Slowest relaxation of a stirred mixture of 3 species

N particles react by
2A ⇌ 2B, k = 3 forward, 3 back
2A ⇌ 2C, k = 2 forward, 2 back
at rates k·nn′/N, or k·n(n − 1)/N for like reactants. Bound the master equation's least nonzero decay rate Δ, over all compositions, as N → ∞.

All bounds are rounded outwards (lower ones down, upper ones up). The percentage width comes from the printed bounds.

Write dp/dt = −Hp/N. Detailed balance holds at A:B:C = 1:1:1, so H is similar to a sum of positive terms hᵢⱼ, one for each pair of particles. Two particles: H = [[10,−6,−4], [−6,6,0], [−4,0,4]] on AA,BB,CC; and H = 0 on any other pair. So a pair term has norm at most 15.292.

Upper bounds. The fractions obey a′ = −10a² + 6b² + 4c², b′ = 6a² − 6b², c′ = 4a² − 4c². Near an equilibrium, linear observables are eigenfunctions up to an error of order 1/√N, so each nonzero eigenvalue x of the linearized dynamics is at least Δ. Its matrix is minus the Jacobian. For example, by composition A:B:C,
1:1:1 has [[20,−12,−8], [−12,12,0], [−8,0,8]]/3, x(3x² − 40x + 96) = 0, so Δ ≤ (20 − 4√7)/3 ≤ 3.139.

Lower bounds. H² sums products of pair terms that coincide (≥ 0), share one particle (T) or are disjoint (R ≥ 0). If T + tR ≥ κH for n particles and some fixed t, averaging over the n-subsets of N particles gives T + tR(n − 3)/(N − 3) ≥ κH(N − 2)/(n − 2). For large N the left side is at most H², so Δ ≥ κ/(n − 2). For n = 3, κ is the least generalized eigenvalue away from the zero mode. On the classes of connected states on which H acts:
AAA,ABB,ACC: H = [[30,−6,−4], [−18,6,0], [−12,0,4]], T = [[600,−120,−80], [−360,72,48], [−240,48,32]], κ(κ − 20) = 0, κ = 0
AAB,BBB,BCC: H = [[10,−18,−4], [−6,18,0], [−4,0,4]], T = [[72,−216,0], [−72,216,0], [0,0,0]], κ(κ − 12) = 0, κ = 0
AAC,BBC,CCC: H = [[10,−6,−12], [−6,6,0], [−4,0,12]], T = [[32,0,−96], [0,0,0], [−32,0,96]], κ(κ − 8) = 0, κ = 0
That proves nothing.
For n = 4, t = 1, κ is the least generalized eigenvalue away from the zero mode. On the classes of connected states on which H acts:
AAAA,AABB,AACC,BBBB,BBCC,CCCC: H = [[60,−6,−4,0,0,0], [−36,16,0,−36,−4,0], [−24,0,14,0,−6,−24], [0,−6,0,36,0,0], [0,−4,−6,0,10,0], [0,0,−4,0,0,24]], T + R = [[3000,−360,−240,216,48,96], [−2160,480,144,−1296,−48,0], [−1440,144,240,0,−48,−576], [216,−216,0,1080,0,0], [288,−48,−48,0,48,0], [96,0,−96,0,0,480]], 5κ⁵ − 536κ⁴ + 18840κ³ − 252384κ² + 1059840κ − 1216512 = 0, κ = 1.871
AAAB,ABBB,ABCC: H = [[30,−18,−4], [−18,18,0], [−12,0,4]], T + R = [[816,−576,−80], [−576,432,48], [−240,144,32]], κ² − 32κ + 96 = 0, κ = 16 − 4√10
AAAC,ABBC,ACCC: H = [[30,−6,−12], [−18,6,0], [−12,0,12]], T + R = [[696,−120,−336], [−360,72,144], [−336,48,192]], (κ − 4)(κ − 24) = 0, κ = 4
AABC,BBBC,BCCC: H = [[10,−18,−12], [−6,18,0], [−4,0,12]], T + R = [[104,−216,−96], [−72,216,0], [−32,0,96]], (κ − 8)(κ − 12) = 0, κ = 8
So Δ ≥ 0.935.

Lower bounds on Δ as n grows. Knabe's version uses only the n-particle gap ε and the pair term's norm, and the other columns are κ/(n − 2):
n | largest matrix | gap ε of H ≥ | Knabe (ε − 15.292)/(n − 2) | t = 0 | t = 1 | t = 100 | seconds
3 | 3 | 4.768 | none | none | none | none | 0.01
4 | 6 | 7.592 | none | none | 0.935 | 1.67 | 0.02
5 | 6 | 10.42 | none | 0.728 | 1.73 | 2.67 | 0.04
7 | 10 | 17.12 | 0.3656 | 1.35 | 2.40 | 3.077 | 0.04
10 | 21 | 27.31 | 1.50 | 1.49 | 2.79 | 3.1316 | 0.04
15 | 36 | 43.23 | 2.14 | 1.58 | 2.95 | 3.1355 | 0.06
25 | 91 | 74.68 | 2.58 | 1.63 | 3.039 | 3.1371 | 0.1

So 3.1371 ≤ Δ ≤ 3.139, a width of 0.061% of the upper bound. A worst state (uncertified) at n = 25, t = 100 has mean composition 32:34:34%, against 33:33:33% (100% in all before rounding) for the best equilibrium above.